Relaxation rate of a birth–death process with saturable gain

A count n = 0, 1, 2, … rises by one at rate b(n) = 4(n + 1)/(n + 3) (saturable gain) and falls by one at rate d(n) = 0.5n + 0.5n/(n + 6) (decay + Michaelis–Menten removal). Bound the generator's gap Δ, with no cut-off on n.

Bounds are rounded outwards (lower ones down, upper ones up), and the constant B in Hardy's inequality is rounded up. Percentages come from the printed bounds.

For any observable f, the differences f(n+1) − f(n) decay under a tridiagonal matrix whose row n is −d(n), a(n) = b(n) + d(n+1), −b(n+1). Constants drop out, so its lowest level is Δ. A positive trial vector with successive ratios v(n) gives Chen's Barta-type bound Δ ≥ inf κ(n), κ = a(n) − d(n)/v(n−1) − b(n+1)v(n).
With v = 1, κ = (n⁴ + 20n³ + 135n² + 284n − 96)/[2(n + 4)(n + 7)(n + 6)(n + 3)], and runs −2/21, 43/280, 0.275, 12/35, 0.384, 0.412, …. Its least value is at n = 0, and gives no bound.

From π(n+1)/π(n) = b(n)/d(n+1), the equilibrium π runs 0.0191, 0.0446, 0.0792, 0.1141, 0.1383, 0.1449, 0.1337, 0.1104, 0.0824, 0.0562, 0.0353, 0.0205, 0.0111, 0.0056, 0.0027, …, with median 5. Hardy's inequality gives Δ ≥ 1/(4B), where B is the largest product of a tail's probability and the resistance Σ1/(πb) between it and the median. From the unrounded π, the largest on each side are 0.143 × 11.1 for n ≤ 2 and 0.216 × 7.54 for n ≥ 8. So Δ ≥ 1/(4 × 1.63) ≥ 0.153.

To force κ ≥ x, take p(n) = b(n+1)v(n) from the pivots p(n) = a(n) − x − b(n)d(n)/p(n−1):
n | b | d | a | p at x = 0.38, rounded down | at 0.381, up
0 | 4/3 | 0 | 40/21 | 1.5247 | 1.5238
1 | 2 | 4/7 | 3.125 | 1.9954 | 1.994
2 | 2.4 | 1.125 | 61/15 | 2.3335 | 2.3317
3 | 8/3 | 5/3 | 73/15 | 2.582 | 2.5796
4 | 20/7 | 2.2 | 430/77 | 2.7699 | 2.7668
5 | 3 | 30/11 | 6.25 | 2.9161 | 2.9119
6 | 28/9 | 3.25 | 805/117 | 3.033 | 3.0271
7 | 3.2 | 49/13 | 262/35 | 3.1289 | 3.1202
8 | 36/11 | 30/7 | 444/55 | 3.21 | 3.1966
9 | 10/3 | 4.8 | 415/48 | 3.2814 | 3.2596
10 | 44/13 | 5.3125 | 2035/221 | 3.3485 | 3.3109
11 | 24/7 | 99/17 | 205/21 | 3.4191 | 3.3505
12 | 52/15 | 19/3 | 2938/285 | 3.5073 | 3.3749
13 | 3.5 | 130/19 | 10.85 | – | 3.3733
14 | 60/17 | 7.35 | 1355/119 | – | 3.3155
15 | 32/9 | 55/7 | 1180/99 | – | 3.1122
16 | 68/19 | 92/11 | 5440/437 | – | 2.4496
17 | 3.6 | 204/23 | 12.975 | – | −0.44095
As p(12) ≥ b(13), continue with v = 1. Then κ(13 + j) − 0.38 ≥ (3j⁴ + 216j³ + 5692j² + 64119j + 254480)/[25(j + 17)(j + 20)(j + 19)(j + 16)] ≥ 0, so Δ ≥ 0.38. The pivot −0.44095 shows that a finite block has a level at or below 0.381, so Δ ≤ 0.381.

The same two tests, with x optimized:
pivots kept | tail v | Δ ≥ | Δ ≤ | width over the best upper bound | seconds
3 | 1 | 0.201 | 0.994 | 208% | 0.2
6 | 1 | 0.335 | 0.612 | 73% | 0.2
9 | 1 | 0.3712 | 0.459 | 23% | 0.2
13 | 1 | 0.38009 | 0.391 | 2.9% | 0.2
16 | 1 | 0.380667 | 0.3820 | 0.35% | 0.2
19 | 1 | 0.380711 | 0.380798 | 0.023% | 0.2
22 | 1 | 0.380713 | 0.380718 | 0.0013% | 0.3

So 0.380713 ≤ Δ ≤ 0.380718, a width of 0.0013% of the upper bound. Hardy reaches 40% of that bound. The test function n has ⟨b⟩/Var n ≈ 2.93/7.51, about 1.02 times that bound (uncertified).